# A lower bound from sets of anticommuting Pauli strings: one B–C σ bond and one C–H σ bond of methylborane

Methylborane (CH₅B, SMILES CB). Bond lengths in Å: C–B 1.57; C–H3 1.09. We keep 4 electrons in 4 atom-centred combinations of RHF/cc-pVDZ orbitals, and freeze the other 12. They are 1 = sp(C→H3), 2 = s(H3), 3 = sp(C→B), 4 = sp(B→C). Only the Coulomb integrals (pp|qq) and the larger exchange integrals (pq|pq) are kept, and the mean field of the others is included in h.

H = Σ h_pq E_pq + ½ Σ (pq|rs) (E_pq E_rs − δ_qr E_ps), where E_pq = a†_p↑ a_q↑ + a†_p↓ a_q↓. It is defined by these rounded integrals, in units of 5 millihartree, with h_pq = h_qp and (pq|rs) = (qp|rs) = (rs|pq). Any others are zero.
h11 = −389, h22 = −296, h33 = −393, h44 = −266, h12 = −79, h13 = −12, h14 = −8, h23 = −7, h24 = −16, h34 = −81
(11|11) = 157, (11|22) = 99, (11|33) = 128, (11|44) = 72, (22|22) = 160, (22|33) = 74, (22|44) = 51, (33|33) = 161, (33|44) = 93, (44|44) = 127
(13|13) = 13

Proved bounds are rounded outwards, and the gaps between them come from the printed numbers. Means, estimates and other approximate numbers below are rounded one at a time, so a list of them can miss its exact total in the last digit, and one that shows as zero may just be small. The bounds and gains that are used to compare choices come from unrounded coefficients, so a proof with rounded ones can differ from them. Choices that are combined are tuned again together, so their gains do not simply add.

The aim is to bound the lowest energy E with two up and two down electrons from below, mainly by using which terms of H anticommute.

## Pauli strings

Give each spin orbital a qubit, and write a string as its 4 up qubits, a dot and its 4 down qubits. The Jordan–Wigner mapping turns an occupation into (1 − Z)/2, and a hop a†_p a_q + a†_q a_p into (XZ…ZX + YZ…ZY)/2, running from p to q. With fixed numbers of up and down electrons, exchanging X and Y in a half that has an even number of each, as all of ours do, leaves a string's mean unchanged, and so does exchanging the two halves, in a ground state that is even or odd under reversing all spins. So we may add up the coefficients of such equivalent strings, and later use whichever of them is convenient. Then E is the mean, in that ground state, of
−682.25 + 18 ZIII·IIII − 8 IZII·IIII + 24 IIZI·IIII − 13.5 IIIZ·IIII + 49.5 ZZII·IIII + 57.5 ZIZI·IIII + 36 ZIIZ·IIII + 39.25 ZIII·ZIII + 49.5 ZIII·IZII + 64 ZIII·IIZI + 36 ZIII·IIIZ + 37 IZZI·IIII + 25.5 IZIZ·IIII + 40 IZII·IZII + 37 IZII·IIZI + 25.5 IZII·IIIZ + 46.5 IIZZ·IIII + 40.25 IIZI·IIZI + 46.5 IIZI·IIIZ + 31.75 IIIZ·IIIZ − 158 XXII·IIII − 24 XZXI·IIII − 16 XZZX·IIII − 14 IXXI·IIII − 32 IXZX·IIII − 162 IIXX·IIII + 13 XZXI·XZXI

Each string P has P² = 1, so 1 ± P = (1 ± P)²/2 is a square. Bounding every string by itself gives E ≥ −682.25 − 1144.25 = −1826.5.

## A trial state

H is small enough to diagonalize numerically, so we use the ground state and its energy to choose a short trial state, allowing up to nine configurations and 36 determinants in all. For an upper bound, mix these configurations, where |↑↓20⟩ means a†_1↑ a†_2↓ a†_3↑ a†_3↓ acting on the vacuum, and so on:
φ1 = |↑↓↑↓⟩ − |↑↓↓↑⟩ − |↓↑↑↓⟩ + |↓↑↓↑⟩
φ2 = |↑↓20⟩ − |↓↑20⟩
φ3 = |20↑↓⟩ − |20↓↑⟩
φ4 = |2020⟩
φ5 = |↑↓02⟩ − |↓↑02⟩
φ6 = |2002⟩
φ7 = |02↑↓⟩ − |02↓↑⟩
φ8 = |0220⟩
φ9 = |0202⟩
The determinant |↑↓↑↓⟩ has the energy −389 − 296 − 393 − 266 + 99 + 128 + 72 + 74 + 51 + 93 − 13 = −840. By the Slater–Condon rules, the lower triangle of ⟨φi|H + 840|φj⟩ is
φ1: 26
φ2: −324, 40
φ3: −316, 0, 80
φ4: 0, −158, −162, 80
φ5: −324, 0, 0, 0, 190
φ6: 0, 0, −162, 0, −158, 102
φ7: −316, 0, 0, 0, 0, 0, 184
φ8: 0, −158, 0, 0, 0, 0, −162, 79
φ9: 0, 0, 0, 0, −158, 0, −162, 0, 207
Take ψ = 19 φ1 + 20 φ2 + 18 φ3 + 18 φ4 + 14 φ5 + 14 φ6 + 14 φ7 + 16 φ8 + 9 φ9. Then ⟨ψ|H + 840|ψ⟩ = −1212007 and ⟨ψ|ψ⟩ = 4533, so E ≤ −840 − 1212007/4533 ≤ −1107.37.

## Using the numbers of electrons

A term c P wastes |c| + c ⟨P⟩, which we work out, like the later slacks and sums of squares, from unrounded means. In ψ, the strings with only Z waste about 613.3, because they can't all take their best signs at once, and the others waste 105.8. But the numbers of electrons are fixed, so
M↑ = ZIII·IIII + IZII·IIII + IIZI·IIII + IIIZ·IIII
is zero. So we can add ½ (M B + B M) for any B, which is the product M B without the pairs of strings that anticommute. Each string in B adds its coefficient to all its products with a single Z, so it can reduce several of them at once. We can also subtract a product (1 ± P)(1 ± P′) of commuting strings, which is a square, and wastes little if one factor nearly vanishes in ψ. We let B have a constant, each single Z and each hop with a nonzero (pq|rr), and allow every product in which P and P′ are single Z, or are ZZ that share a Z. We expect good multiples to cancel the strings whose signs are wrong for ψ, and to leave large ones with the right sign, as the next step will need those. To find the multiples, we don't use ψ, but look ahead, and tune them for a high bound together with sets of anticommuting strings of any size, with a small penalty on the products. We keep those multiples throughout, though others may suit single strings or pairs better. With multiples that were tuned numerically, together with anticommuting sets, adding
M↑ (−22.25 ZIII·IIII − 4.75 IZII·IIII − 32.25 IIZI·IIII − 13.75 IIIZ·IIII − 34.5 IIII·ZIII − 9.25 IIII·IZII − 29.75 IIII·IIZI − 16.25 IIII·IIIZ)
and subtracting
3.25(1 + ZIII·IIII)(1 + IIZI·IIII) + 6.75(1 − IZII·IIII)(1 − IIIZ·IIII) + 6(1 + ZZII·IIII)(1 + ZIII·IZII) + 0.5(1 + IIZZ·IIII)(1 + IIZI·IIZI)
leaves the constant −771.75 and these strings.

| string | coefficient | mean in ψ |
| --- | --- | --- |
| ZIII·IIII | 14.75 | −0.10 |
| IZII·IIII | −1.25 | 0.10 |
| IIZI·IIII | 20.75 | −0.16 |
| IIIZ·IIII | −6.75 | 0.16 |
| ZZII·IIII | 16.5 | −1.00 |
| ZIZI·IIII | −0.25 | −0.01 |
| ZIII·ZIII | 4.75 | −0.16 |
| ZIII·IZII | −0.25 | 0.16 |
| ZIII·IIZI | −0.25 | −0.01 |
| ZIII·IIIZ | −14.75 | 0.01 |
| IZIZ·IIII | 0.25 | −0.01 |
| IZII·IZII | 24.75 | −0.16 |
| IZII·IIZI | −2 | 0.01 |
| IIZI·IIZI | 10 | −0.10 |
| IIIZ·IIIZ | 15.5 | −0.10 |
| XXII·IIII | −158 | 0.98 |
| XZXI·IIII | −24 | 0.00 |
| XZZX·IIII | −16 | 0.00 |
| IXXI·IIII | −14 | 0.00 |
| IXZX·IIII | −32 | 0.00 |
| IIXX·IIII | −162 | 0.98 |
| XZXI·XZXI | 13 | 0.00 |

The products waste about 7.4. Now the strings with only Z waste about 102.9 and the others 105.8, and bounding each by itself gives E ≥ −771.75 − 551.75 = −1323.5.

## Pairs of anticommuting strings

Two strings anticommute when the number of places at which they have different letters, neither of them I, is odd. If all the strings in A = Σ c P anticommute with each other, their cross terms cancel and A² = Σ c². So for any r ≥ √(Σ c²), r + A ≥ (r + A)²/2r ≥ 0, and the whole set costs r in place of Σ |c|. We take r to be that root, rounded up. A small term x that joins a large term z then adds only about x²/2z. So we expect a string whose mean is small to do best with a partner that is large and already has the right sign. A large string can be divided among several sets, and it is best divided in proportion to the sizes of its partners.

Searching numerically through the 78 inequivalent pairs for the best bound, and then dropping any that add little, gives these.

| set | r | slack in ψ |
| --- | --- | --- |
| 14.75 ZIII·IIII − 23.5 XXII·IIII | 27.75 | 3.32 |
| 4.75 ZIII·ZIII − 7.6 XXII·IIII | 8.97 | 0.76 |
| −14.75 ZIII·IIIZ − 23.5 XXII·IIII | 27.75 | 4.60 |
| 24.75 IZII·IZII − 39.6 XXII·IIII | 46.7 | 3.91 |
| −38.3 XXII·IIII − 24 XZXI·IIII | 45.2 | 7.72 |
| −25.5 XXII·IIII − 16 XZZX·IIII | 30.11 | 5.16 |
| 16.5 ZZII·IIII − 10.4 IXZX·IIII | 19.51 | 3.01 |
| −6.75 IIIZ·IIII − 10.8 IIXX·IIII | 12.74 | 1.11 |
| 15.5 IIIZ·IIIZ − 24.7 IIXX·IIII | 29.17 | 3.51 |
| −21.6 IXZX·IIII − 34.5 IIXX·IIII | 40.71 | 6.95 |
| 20.75 IIZI·IIII − 33.1 IIYY·IIII | 39.07 | 3.42 |
| 10 IIZI·IIZI − 15.9 IIYY·IIII | 18.79 | 2.27 |
| −14 IXXI·IIII − 22.3 IIYY·IIII | 26.34 | 4.52 |
| −20.7 IIYY·IIII + 13 XZXI·XZXI | 24.45 | 4.19 |

That leaves, outside any set,
−1.25 IZII·IIII − 0.25 ZIZI·IIII − 0.25 ZIII·IZII − 0.25 ZIII·IIZI + 0.25 IZIZ·IIII − 2 IZII·IIZI
whose sizes add up to 4.25, with a slack of about 4.07 in ψ.
Hence E ≥ −771.75 − 27.75 − 8.97 − 27.75 − 46.7 − 45.2 − 30.11 − 19.51 − 12.74 − 29.17 − 40.71 − 39.07 − 18.79 − 26.34 − 24.45 − 4.25 = −1173.26.

## Larger sets

The same square shows that the means of anticommuting strings obey the uncertainty relation Σ ⟨P⟩² ≤ 1. The bound above, with its best shares, would be reached if each string had the mean −c/r of its set, or ±1 outside any set. A larger set can help only if those means break the relation. Repeat the numerical search, with sets of any size. Its result includes ten larger sets. The table has the three with the largest r, and for comparison four random sets, cut to their three largest strings. The last column is what each would add alone to the pairs' bound (computed, not proved).

| source | strings | means that reach the bound | their sum of squares | the same sum in ψ | gain |
| --- | --- | --- | --- | --- | --- |
| the search | IZII·IZII, XXII·IIII, IYYI·IIII, IYZY·IIII | −0.53, 0.85, 0.53, 0.53 | 1.57 | 0.98 | 10.6 |
| the search | IIZI·IIII, XZXI·IIII, IXXI·IIII, IIYY·IIII | −0.53, 0.53, 0.53, 0.85 | 1.56 | 0.98 | 11.6 |
| the search | IIIZ·IIIZ, XZZX·IIII, IXZX·IIII, IIXX·IIII | −0.53, 0.53, 0.53, 0.85 | 1.56 | 0.97 | 11.5 |
| random | ZZII·IIII, XZXI·IIII, XZZX·IIII | −0.85, 0.53, 0.53 | 1.28 | 1.00 | 1.9 |
| random | ZIII·IZII, IIII·XXII, XZXI·XZXI | 1.00, 0.85, −0.53 | 2.00 | 0.98 | 0.2 |
| random | IZIZ·IIII, XXII·IIII, IYYI·IIII | −1.00, 0.85, 0.53 | 2.00 | 0.96 | 0.2 |
| random | IIII·IXXI, IIII·IIYY, XZXI·XZXI | 0.53, 0.85, −0.53 | 1.28 | 0.96 | 4.1 |

In full, that search gives these sets.

| set | r | slack in ψ |
| --- | --- | --- |
| 16.5 ZZII·IIII − 2.5 XZXI·IIII − 1.4 XZZX·IIII | 16.75 | 0.25 |
| 14.75 ZIII·IIII − 34.9 XXII·IIII − 5.6 XZXI·IIII − 3.2 XZZX·IIII | 38.44 | 2.86 |
| 4.75 ZIII·ZIII − 11.2 XXII·IIII − 1.8 XZXI·IIII − XZZX·IIII | 12.34 | 0.61 |
| 24.75 IZII·IZII − 63.4 XXII·IIII − 5.7 IYYI·IIII − 14.6 IYZY·IIII | 69.85 | 3.77 |
| −2 IZII·IIZI − 5.1 XXII·IIII − 0.5 IYYI·IIII − 1.2 IYZY·IIII | 5.64 | 0.63 |
| −6.75 IIIZ·IIII − 2 XZZX·IIII − 4.9 IXZX·IIII − 22.1 IIXX·IIII | 23.71 | 1.02 |
| 15.5 IIIZ·IIIZ − 4.4 XZZX·IIII − 11.3 IXZX·IIII − 50.7 IIXX·IIII | 54.39 | 3.29 |
| 20.75 IIZI·IIII − 9.5 XZXI·IIII − 5.3 IXXI·IIII − 60.2 IIYY·IIII | 64.6 | 2.43 |
| 10 IIZI·IIZI − 4.6 XZXI·IIII − 2.5 IXXI·IIII − 29 IIYY·IIII | 31.12 | 1.78 |
| −14.75 ZIII·IIIZ − 43.4 XXII·IIII − 4 XZZX·IIII + 13 XZXI·XZXI | 47.82 | 5.20 |

That leaves, outside any set,
−1.25 IZII·IIII − 0.25 ZIZI·IIII − 0.25 ZIII·IZII − 0.25 ZIII·IIZI + 0.25 IZIZ·IIII
whose sizes add up to 2.25, with a slack of about 2.09 in ψ.
Hence E ≥ −771.75 − 16.75 − 38.44 − 12.34 − 69.85 − 5.64 − 23.71 − 54.39 − 64.6 − 31.12 − 47.82 − 2.25 = −1138.66.

## Result

So −1138.66 ≤ E ≤ −1107.37 is proved for this Hamiltonian. The window is 31.29 wide (about 156 millihartree). Diagonalizing in floating point gives E ≈ −1107.86, which isn't part of the proof.

# The same method for one B–C σ bond and one C–H σ bond of methylborane with its C–B bond stretched to 2.35 Å

Methylborane (CH₅B, SMILES CB), with its C–B bond stretched from 1.56 to 2.35 Å. Bond lengths in Å: C–H3 1.09. We keep 4 electrons in 4 atom-centred combinations of RHF/cc-pVDZ orbitals, and freeze the other 12. They are 1 = sp(C→H3), 2 = s(H3), 3 = sp(C→B), 4 = sp(B→C). Only the Coulomb integrals (pp|qq) and the larger exchange integrals (pq|pq) are kept, and the mean field of the others is included in h. Off-diagonal elements of h that are smaller than 20 millihartree are dropped.

H = Σ h_pq E_pq + ½ Σ (pq|rs) (E_pq E_rs − δ_qr E_ps), where E_pq = a†_p↑ a_q↑ + a†_p↓ a_q↓. It is defined by these rounded integrals, in units of 5 millihartree, with h_pq = h_qp and (pq|rs) = (qp|rs) = (rs|pq). Any others are zero.
h11 = −361, h22 = −283, h33 = −342, h44 = −226, h12 = −79, h13 = −12, h24 = −8, h34 = −29
(11|11) = 159, (11|22) = 99, (11|33) = 117, (11|44) = 52, (22|22) = 160, (22|33) = 71, (22|44) = 40, (33|33) = 131, (33|44) = 65, (44|44) = 110
(13|13) = 11

The aim is to bound the lowest energy E with two up and two down electrons from below, mainly by using which terms of H anticommute.

## Pauli strings

Give each spin orbital a qubit, and write a string as its 4 up qubits, a dot and its 4 down qubits. With fixed numbers of up and down electrons, exchanging X and Y in a half that has an even number of each, as all of ours do, leaves a string's mean unchanged, and so does exchanging the two halves, in a ground state that is even or odd under reversing all spins. So we may add up the coefficients of such equivalent strings, and later use whichever of them is convenient. Then E is the mean, in that ground state, of
−633.5 + 19 ZIII·IIII − 7 IZII·IIII + 29 IIZI·IIII + 14 IIIZ·IIII + 49.5 ZZII·IIII + 53 ZIZI·IIII + 26 ZIIZ·IIII + 39.75 ZIII·ZIII + 49.5 ZIII·IZII + 58.5 ZIII·IIZI + 26 ZIII·IIIZ + 35.5 IZZI·IIII + 20 IZIZ·IIII + 40 IZII·IZII + 35.5 IZII·IIZI + 20 IZII·IIIZ + 32.5 IIZZ·IIII + 32.75 IIZI·IIZI + 32.5 IIZI·IIIZ + 27.5 IIIZ·IIIZ − 158 XXII·IIII − 24 XZXI·IIII − 16 IXZX·IIII − 58 IIXX·IIII + 11 XZXI·XZXI

Bounding every string by itself gives E ≥ −633.5 − 914.5 = −1548.

## A trial state

H is small enough to diagonalize numerically, so we use the ground state and its energy to choose a short trial state, allowing up to nine configurations and 36 determinants in all. For an upper bound, mix these configurations, where |20↑↓⟩ means a†_1↑ a†_1↓ a†_3↑ a†_4↓ acting on the vacuum, and so on:
φ1 = |↑↓↑↓⟩ − |↑↓↓↑⟩ − |↓↑↑↓⟩ + |↓↑↓↑⟩
φ2 = |20↑↓⟩ − |20↓↑⟩
φ3 = |02↑↓⟩ − |02↓↑⟩
φ4 = |↑↓20⟩ − |↓↑20⟩
φ5 = |2020⟩
φ6 = |0220⟩
φ7 = |↑↓02⟩ − |↓↑02⟩
φ8 = |2002⟩
φ9 = |0202⟩
The determinant |↑↓↑↓⟩ has the energy −361 − 283 − 342 − 226 + 99 + 117 + 52 + 71 + 40 + 65 − 11 = −779. By the Slater–Condon rules, the lower triangle of ⟨φi|H + 779|φj⟩ is
φ1: 22
φ2: −316, 80
φ3: −316, 0, 184
φ4: −116, 0, 0, 92
φ5: 0, −58, 0, −158, 109
φ6: 0, 0, −58, −158, 0, 104
φ7: −116, 0, 0, 0, 0, 0, 152
φ8: 0, −58, 0, 0, 0, 0, −158, 82
φ9: 0, 0, −58, 0, 0, 0, −158, 0, 191
Take ψ = 20 φ1 + 19 φ2 + 15 φ3 + 15 φ4 + 13 φ5 + 12 φ6 + 11 φ7 + 12 φ8 + 7 φ9. Then ⟨ψ|H + 779|ψ⟩ = −650368 and ⟨ψ|ψ⟩ = 3970, so E ≤ −779 − 650368/3970 ≤ −942.82.

## Using the numbers of electrons

A term c P wastes |c| + c ⟨P⟩, which we work out, like the later slacks and sums of squares, from unrounded means. In ψ, the strings with only Z waste about 545.5, because they can't all take their best signs at once, and the others waste 59.7. But the numbers of electrons are fixed, so
M↑ = ZIII·IIII + IZII·IIII + IIZI·IIII + IIIZ·IIII
is zero. So we can add ½ (M B + B M) for any B, which is the product M B without the pairs of strings that anticommute. With multiples that were tuned numerically, together with anticommuting sets, adding
M↑ (−14 − 27.5 ZIII·IIII − 15.75 IZII·IIII − 25.5 IIZI·IIII − 4.25 IIIZ·IIII − 34.5 IIII·ZIII − 11.5 IIII·IZII − 24 IIII·IIZI − 8.5 IIII·IIIZ)
and subtracting
10.5(1 − IZII·IIII)(1 − IIII·IZII) + 6.25(1 + IIZI·IIII)(1 + IIII·IIZI) + 3.5(1 + ZZII·IIII)(1 + ZIII·IZII)
leaves the constant −726.75 and these strings.

| string | coefficient | mean in ψ |
| --- | --- | --- |
| ZIII·IIII | 5 | −0.10 |
| IIZI·IIII | 2.5 | −0.08 |
| ZZII·IIII | 2.75 | −1.00 |
| ZIIZ·IIII | −5.75 | 0.02 |
| ZIII·ZIII | 5.25 | −0.15 |
| ZIII·IIIZ | −17 | 0.02 |
| IZZI·IIII | −5.75 | 0.02 |
| IZII·IZII | 14.5 | −0.15 |
| IIZZ·IIII | 2.75 | −1.00 |
| IIZI·IIZI | 2.5 | −0.40 |
| IIIZ·IIIZ | 19 | −0.40 |
| XXII·IIII | −158 | 0.98 |
| XZXI·IIII | −24 | 0.00 |
| IXZX·IIII | −16 | 0.00 |
| IIXX·IIII | −58 | 0.91 |
| XZXI·XZXI | 11 | 0.00 |

The products waste about 9.5. Now the strings with only Z waste about 64.5 and the others 59.7, and bounding each by itself gives E ≥ −726.75 − 349.75 = −1076.5.

## Pairs of anticommuting strings

Searching numerically through the 41 inequivalent pairs for the best bound, and then dropping any that add little, gives these.

| set | r | slack in ψ |
| --- | --- | --- |
| 5 ZIII·IIII − 8.8 XXII·IIII | 10.13 | 1.02 |
| 5.25 ZIII·ZIII − 9.3 XXII·IIII | 10.68 | 0.76 |
| −17 ZIII·IIIZ − 30 XXII·IIII | 34.49 | 4.81 |
| 14.5 IZII·IZII − 25.6 XXII·IIII | 29.43 | 2.12 |
| −42.2 XXII·IIII − 24 XZXI·IIII | 48.55 | 7.22 |
| 2.75 IIZZ·IIII − 1.6 IXZX·IIII | 3.19 | 0.44 |
| −25.5 XXII·IIII − 14.4 IYZY·IIII | 29.29 | 4.32 |
| 19 IIIZ·IIIZ − 33.4 IIXX·IIII | 38.43 | 0.61 |
| −5.75 ZIIZ·IIII − 10.1 IIYY·IIII | 11.63 | 2.37 |
| −5.75 IZZI·IIII − 10.1 IIYY·IIII | 11.63 | 2.37 |
| 2.5 IIZI·IIZI − 4.4 IIYY·IIII | 5.07 | 0.09 |
| 2.75 ZZII·IIII + 1.6 XZXI·XZXI | 3.19 | 0.44 |
| −16.6 XXII·IIII + 9.4 XZXI·XZXI | 19.08 | 2.82 |

That leaves, outside any set,
2.5 IIZI·IIII
whose sizes add up to 2.5, with a slack of about 2.29 in ψ.
Hence E ≥ −726.75 − 10.13 − 10.68 − 34.49 − 29.43 − 48.55 − 3.19 − 29.29 − 38.43 − 11.63 − 11.63 − 5.07 − 3.19 − 19.08 − 2.5 = −984.04.

## Larger sets

Repeat the numerical search, with sets of any size. Its result includes nine larger sets. The table has the three with the largest r, and for comparison four random sets, cut to their three largest strings. The last column is what each would add alone to the pairs' bound (computed, not proved).

| source | strings | means that reach the bound | their sum of squares | the same sum in ψ | gain |
| --- | --- | --- | --- | --- | --- |
| the search | ZIII·IIIZ, XXII·IIII, XZXI·IIII | 0.49, 0.87, 0.49 | 1.24 | 0.96 | 5.4 |
| the search | IIIZ·IIIZ, IXZX·IIII, IIXX·IIII | −0.49, 0.49, 0.87 | 1.24 | 0.98 | 4.2 |
| the search | IZII·IZII, XXII·IIII, IYZY·IIII | −0.49, 0.87, 0.49 | 1.24 | 0.98 | 4.1 |
| random | IIZI·IIII, XZXI·IIII, IIYY·IIII | −1.00, 0.49, 0.87 | 2.00 | 0.83 | 2.0 |
| random | ZIIZ·IIII, XXII·IIII, IYZY·IIII | 0.49, 0.87, 0.49 | 1.24 | 0.96 | 2.1 |
| random | ZIIZ·IIII, IIXX·IIII, YZYI·XZXI | 0.49, 0.87, −0.49 | 1.24 | 0.82 | 1.7 |
| random | IZZI·IIII, XXII·IIII, XZXI·IIII | 0.49, 0.87, 0.49 | 1.24 | 0.96 | 2.3 |

In full, that search gives these sets.

| set | r | slack in ψ |
| --- | --- | --- |
| −5.75 ZIIZ·IIII − 16.5 XXII·IIII − 3.8 XZXI·IIII | 17.89 | 1.63 |
| 5.25 ZIII·ZIII − 15 XXII·IIII − 3.5 XZXI·IIII | 16.28 | 0.78 |
| −17 ZIII·IIIZ − 48.7 XXII·IIII − 11.5 XZXI·IIII | 52.85 | 4.86 |
| −5.75 IZZI·IIII − 16.5 XXII·IIII − 3.8 XZXI·IIII | 17.89 | 1.63 |
| 14.5 IZII·IZII − 38.8 XXII·IIII − 7.4 IYZY·IIII | 42.08 | 1.84 |
| 19 IIIZ·IIIZ − 8.6 IXZX·IIII − 43.7 IIXX·IIII | 48.43 | 1.27 |
| 2.5 IIZI·IIZI − 1.4 XZXI·IIII − 6.1 IIYY·IIII | 6.74 | 0.22 |
| 5 ZIII·IIII − 22.5 XXII·IIII + 8 XZXI·XZXI | 24.4 | 1.87 |
| 2.5 IIZI·IIII − 8.2 IIXX·IIII + 3 YZYI·XZXI | 9.09 | 1.45 |

That leaves, outside any set,
2.75 ZZII·IIII + 2.75 IIZZ·IIII
whose sizes add up to 5.5, with a slack of about 0.00 in ψ.
Hence E ≥ −726.75 − 17.89 − 16.28 − 52.85 − 17.89 − 42.08 − 48.43 − 6.74 − 24.4 − 9.09 − 5.5 = −967.9.

## Result

So −967.90 ≤ E ≤ −942.82 is proved for this Hamiltonian. The window is 25.08 wide (about 125 millihartree). Diagonalizing in floating point gives E ≈ −943.32, which isn't part of the proof.

# The same method for one B–C σ bond and one C–H σ bond of methylborane with its C–B bond stretched to 3.30 Å

Methylborane (CH₅B, SMILES CB), with its C–B bond stretched from 1.56 to 3.30 Å. Bond lengths in Å: C–H3 1.09. We keep 4 electrons in 4 atom-centred combinations of RHF/cc-pVDZ orbitals, and freeze the other 12. They are 1 = sp(C→H3), 2 = s(H3), 3 = sp(C→B), 4 = sp(B→C). Only the Coulomb integrals (pp|qq) and the larger exchange integrals (pq|pq) are kept, and the mean field of the others is included in h. Off-diagonal elements of h that are smaller than 20 millihartree are dropped.

H = Σ h_pq E_pq + ½ Σ (pq|rs) (E_pq E_rs − δ_qr E_ps), where E_pq = a†_p↑ a_q↑ + a†_p↓ a_q↓. It is defined by these rounded integrals, in units of 5 millihartree, with h_pq = h_qp and (pq|rs) = (qp|rs) = (rs|pq). Any others are zero.
h11 = −344, h22 = −274, h33 = −308, h44 = −183, h12 = −79, h13 = −10, h24 = −4, h34 = −11
(11|11) = 160, (11|22) = 99, (11|33) = 111, (11|44) = 38, (22|22) = 160, (22|33) = 69, (22|44) = 31, (33|33) = 115, (33|44) = 46, (44|44) = 97
(13|13) = 10

The aim is to bound the lowest energy E with two up and two down electrons from below, mainly by using which terms of H anticommute.

## Pauli strings

Give each spin orbital a qubit, and write a string as its 4 up qubits, a dot and its 4 down qubits. With fixed numbers of up and down electrons, exchanging X and Y in a half that has an even number of each, as all of ours do, leaves a string's mean unchanged, and so does exchanging the two halves, in a ground state that is even or odd under reversing all spins. So we may add up the coefficients of such equivalent strings, and later use whichever of them is convenient. Then E is the mean, in that ground state, of
−587 + 21 ZIII·IIII − 5 IZII·IIII + 29.5 IIZI·IIII + 19.5 IIIZ·IIII + 49.5 ZZII·IIII + 50.5 ZIZI·IIII + 19 ZIIZ·IIII + 40 ZIII·ZIII + 49.5 ZIII·IZII + 55.5 ZIII·IIZI + 19 ZIII·IIIZ + 34.5 IZZI·IIII + 15.5 IZIZ·IIII + 40 IZII·IZII + 34.5 IZII·IIZI + 15.5 IZII·IIIZ + 23 IIZZ·IIII + 28.75 IIZI·IIZI + 23 IIZI·IIIZ + 24.25 IIIZ·IIIZ − 158 XXII·IIII − 20 XZXI·IIII − 8 IXZX·IIII − 22 IIXX·IIII + 10 XZXI·XZXI

Bounding every string by itself gives E ≥ −587 − 815 = −1402.

## A trial state

H is small enough to diagonalize numerically, so we use the ground state and its energy to choose a short trial state, allowing up to nine configurations and 36 determinants in all. For an upper bound, mix these configurations, where |20↑↓⟩ means a†_1↑ a†_1↓ a†_3↑ a†_4↓ acting on the vacuum, and so on:
φ1 = |↑↓↑↓⟩ − |↑↓↓↑⟩ − |↓↑↑↓⟩ + |↓↑↓↑⟩
φ2 = |20↑↓⟩ − |20↓↑⟩
φ3 = |02↑↓⟩ − |02↓↑⟩
φ4 = |↑↓20⟩ − |↓↑20⟩
φ5 = |2020⟩
φ6 = |0220⟩
φ7 = |↑↓02⟩ − |↓↑02⟩
φ8 = |2002⟩
φ9 = |0202⟩
The determinant |↑↓↑↓⟩ has the energy −344 − 274 − 308 − 183 + 99 + 111 + 38 + 69 + 31 + 46 − 10 = −725. By the Slater–Condon rules, the lower triangle of ⟨φi|H + 725|φj⟩ is
φ1: 20
φ2: −316, 80
φ3: −316, 0, 184
φ4: −44, 0, 0, 110
φ5: 0, −22, 0, −158, 120
φ6: 0, 0, −22, −158, 0, 112
φ7: −44, 0, 0, 0, 0, 0, 150
φ8: 0, −22, 0, 0, 0, 0, −158, 80
φ9: 0, 0, −22, 0, 0, 0, −158, 0, 192
Take ψ = 50 φ1 + 47 φ2 + 36 φ3 + 19 φ4 + 16 φ5 + 15 φ6 + 15 φ7 + 16 φ8 + 10 φ9. Then ⟨ψ|H + 725|ψ⟩ = −2553296 and ⟨ψ|ψ⟩ = 19019, so E ≤ −725 − 2553296/19019 ≤ −859.24.

## Using the numbers of electrons

A term c P wastes |c| + c ⟨P⟩, which we work out, like the later slacks and sums of squares, from unrounded means. In ψ, the strings with only Z waste about 492.3, because they can't all take their best signs at once, and the others waste 50.4. But the numbers of electrons are fixed, so
M↑ = ZIII·IIII + IZII·IIII + IIZI·IIII + IIIZ·IIII
is zero. So we can add ½ (M B + B M) for any B, which is the product M B without the pairs of strings that anticommute. With multiples that were tuned numerically, together with anticommuting sets, adding
M↑ (−16.25 − 30.75 ZIII·IIII − 15.5 IZII·IIII − 19.75 IIZI·IIII − 30 IIII·ZIII − 16.25 IIII·IZII − 23.75 IIII·IIZI + 0.75 IIII·IIIZ)
and subtracting
7.25(1 − IZII·IIII)(1 − IIII·IZII) + 3.25(1 + IIZI·IIII)(1 + IIIZ·IIII) + 5(1 + IIZI·IIII)(1 + IIII·IIZI) + 3.25(1 + ZZII·IIII)(1 + ZIII·IZII) + 9.75(1 − ZIIZ·IIII)(1 − ZIII·IIIZ)
leaves the constant −681.5 and these strings.

| string | coefficient | mean in ψ |
| --- | --- | --- |
| ZIII·IIII | 4.75 | −0.11 |
| IZII·IIII | −6.75 | 0.11 |
| ZIIZ·IIII | −2 | 0.01 |
| ZIII·ZIII | 10 | −0.17 |
| ZIII·IIZI | 1.75 | −0.01 |
| ZIII·IIIZ | −0.5 | 0.01 |
| IZZI·IIII | −0.75 | 0.01 |
| IZII·IZII | 13.25 | −0.17 |
| IZII·IIZI | −5.5 | 0.01 |
| IIIZ·IIIZ | 15.25 | −0.79 |
| XXII·IIII | −158 | 0.98 |
| XZXI·IIII | −20 | 0.00 |
| IXZX·IIII | −8 | 0.00 |
| IIXX·IIII | −22 | 0.61 |
| XZXI·XZXI | 10 | 0.00 |

The products waste about 7.2. Now the strings with only Z waste about 43.1 and the others 50.4, and bounding each by itself gives E ≥ −681.5 − 278.5 = −960.

## Pairs of anticommuting strings

Searching numerically through the 40 inequivalent pairs for the best bound, and then dropping any that add little, gives these.

| set | r | slack in ψ |
| --- | --- | --- |
| 4.75 ZIII·IIII − 9.2 XXII·IIII | 10.36 | 0.88 |
| −6.75 IZII·IIII − 13 XXII·IIII | 14.65 | 1.25 |
| −2 ZIIZ·IIII − 3.9 XXII·IIII | 4.39 | 0.57 |
| 10 ZIII·ZIII − 19.3 XXII·IIII | 21.74 | 1.16 |
| 1.75 ZIII·IIZI − 3.4 XXII·IIII | 3.83 | 0.50 |
| 13.25 IZII·IZII − 25.5 XXII·IIII | 28.74 | 1.54 |
| −5.5 IZII·IIZI − 10.6 XXII·IIII | 11.95 | 1.57 |
| −38.4 XXII·IIII − 20 XZXI·IIII | 43.3 | 5.83 |
| −15.4 XXII·IIII − 8 IYZY·IIII | 17.36 | 2.33 |
| 15.25 IIIZ·IIIZ − 22 IIXX·IIII | 26.77 | 1.31 |
| −19.3 XXII·IIII + 10 XZXI·XZXI | 21.74 | 2.91 |

That leaves, outside any set,
−0.5 ZIII·IIIZ − 0.75 IZZI·IIII
whose sizes add up to 1.25, with a slack of about 1.24 in ψ.
Hence E ≥ −681.5 − 10.36 − 14.65 − 4.39 − 21.74 − 3.83 − 28.74 − 11.95 − 43.3 − 17.36 − 26.77 − 21.74 − 1.25 = −887.58.

## Larger sets

Repeat the numerical search, with sets of any size. Its result includes eight larger sets. The table has the three with the largest r, and for comparison four random sets, cut to their three largest strings. The last column is what each would add alone to the pairs' bound (computed, not proved).

| source | strings | means that reach the bound | their sum of squares | the same sum in ψ | gain |
| --- | --- | --- | --- | --- | --- |
| the search | ZIII·ZIII, XXII·IIII, XZXI·IIII | −0.46, 0.89, 0.46 | 1.21 | 0.98 | 3.4 |
| the search | IZII·IZII, XXII·IIII, IYZY·IIII | −0.46, 0.89, 0.46 | 1.21 | 0.98 | 2.6 |
| the search | IIIZ·IIIZ, IXZX·IIII, IIXX·IIII | −0.57, 0.46, 0.82 | 1.21 | 0.99 | 2.4 |
| random | ZIII·IIII, XXII·IIII, XZXI·IIII | −0.46, 0.89, 0.46 | 1.21 | 0.96 | 1.9 |
| random | ZIIZ·IIII, XXII·IIII, XZXI·XZXI | 0.46, 0.89, −0.46 | 1.21 | 0.95 | 0.8 |
| random | ZIII·IIIZ, IIII·IXZX, IIII·IIXX | 1.00, 0.46, 0.82 | 1.89 | 0.37 | 0.3 |
| random | IZII·IIZI, XXII·IIII, IYZY·IIII | 0.46, 0.89, 0.46 | 1.21 | 0.95 | 1.7 |

In full, that search gives these sets.

| set | r | slack in ψ |
| --- | --- | --- |
| 4.75 ZIII·IIII − 19.9 XXII·IIII − 5.8 XZXI·IIII | 21.27 | 1.35 |
| 10 ZIII·ZIII − 42 XXII·IIII − 12.1 XZXI·IIII | 44.84 | 2.11 |
| 1.75 ZIII·IIZI − 7.3 XXII·IIII − 2.1 XZXI·IIII | 7.8 | 0.67 |
| −6.75 IZII·IIII − 18.7 XXII·IIII − 1.9 IYZY·IIII | 19.98 | 1.02 |
| 13.25 IZII·IZII − 36.7 XXII·IIII − 3.6 IYZY·IIII | 39.19 | 1.06 |
| 15.25 IIIZ·IIIZ − 2.5 IXZX·IIII − 22 IIXX·IIII | 26.89 | 1.43 |
| −2 ZIIZ·IIII − 8.9 XXII·IIII + 2.7 XZXI·XZXI | 9.52 | 0.82 |
| −5.5 IZII·IIZI − 24.5 XXII·IIII + 7.3 XZXI·XZXI | 26.15 | 2.21 |

That leaves, outside any set,
−0.5 ZIII·IIIZ − 0.75 IZZI·IIII
whose sizes add up to 1.25, with a slack of about 1.24 in ψ.
Hence E ≥ −681.5 − 21.27 − 44.84 − 7.8 − 19.98 − 39.19 − 26.89 − 9.52 − 26.15 − 1.25 = −878.39.

## Result

So −878.39 ≤ E ≤ −859.24 is proved for this Hamiltonian. The window is 19.15 wide (about 96 millihartree). Diagonalizing in floating point gives E ≈ −860.08, which isn't part of the proof.